The saturation field of the spin-(½, 1, ½, 1) Heisenberg chain of linked three-pointed stars

Each cell n ∈ ℤ has spins aₙ, bₙ, cₙ and dₙ of lengths ½, 1, ½ and 1 (ħ = 1), and

H = H₀ − h Sᶻ_total, with H₀ = Σₙ [aₙ·bₙ + bₙ·cₙ + bₙ·dₙ + dₙ·aₙ₊₁].

Bracket h_sat, the least h at which the polarized state is a ground state.

Upper bounds are rounded up.

The polarized state has ⟨H₀⟩ = 3 × 1/2 + 1 = 2.5 per cell. A magnon (one spin lowered by a step) of momentum k costs an eigenvalue of h + T, where the Hermitian matrix T has

T_aa = −2, T_bb = −2, T_cc = −1, T_dd = −1.5, T_ab = 0.5√2, T_ac = 0, T_ad = 0.5√2 e^(−ik), T_bc = 0.5√2, T_bd = 1, T_cd = 0.

With u = cos k, det(h + T) = (h − 1)(h³ − 5.5h² + 7.5h + u − 1). This is h(h − 1)(h − 3)(h − 2.5) at k = 0 and (h − 1)(h³ − 5.5h² + 7.5h − 2) at k = π. Over all k, the largest root in h occurs at k = π. Below it a magnon lowers the energy, so h_sat ≥ h₁ ≈ 3.541936.

For each spin let ν = s − Sᶻ and β = S⁺/√(2s). Then, summing the quadratic form over sites, H = const + β†(h + T)β + V, with

V = Σₙ [ν(aₙ)ν(bₙ) + ν(bₙ)ν(cₙ) + ν(bₙ)ν(dₙ) + ν(dₙ)ν(aₙ₊₁) + (h − 2) ν(bₙ)(ν(bₙ) − 1)/2 + (h − 1.5) ν(dₙ)(ν(dₙ) − 1)/2].

Every part is nonnegative at h₁, so h_sat = h₁ exactly.

For comparison, H is the sum of the translates of

K = a₁·b₁ + b₁·c₁ + b₁·d₁ + d₁·a₂ − h[(1/2) (aᶻ₁ + aᶻ₂) + bᶻ₁ + cᶻ₁ + dᶻ₁],

whose polarized state lies below all its states with 1, 2, 3 and 4 magnons beyond h ≈ 3.5514, 3.132, 2.598 and 1.924 respectively (no larger number needs more than the highest of these), so h_sat ≤ 3.5514. Adding to K the best terms that cancel between translates gives 3.54194.

With coupling g on dₙ·aₙ₊₁, the cluster b₁…d₂ confirms each h₁ as h_sat to 0.00001:

g | h₁ | reached at
−1 | 3 | k = 0
0.25 | 3.0940 | k = π
0.5 | 3.2128 | k = π
1.5 | 4 | k = π
2 | (5 + √17)/2 ≈ 4.5616 | k = π
3 | 5.8583 | k = π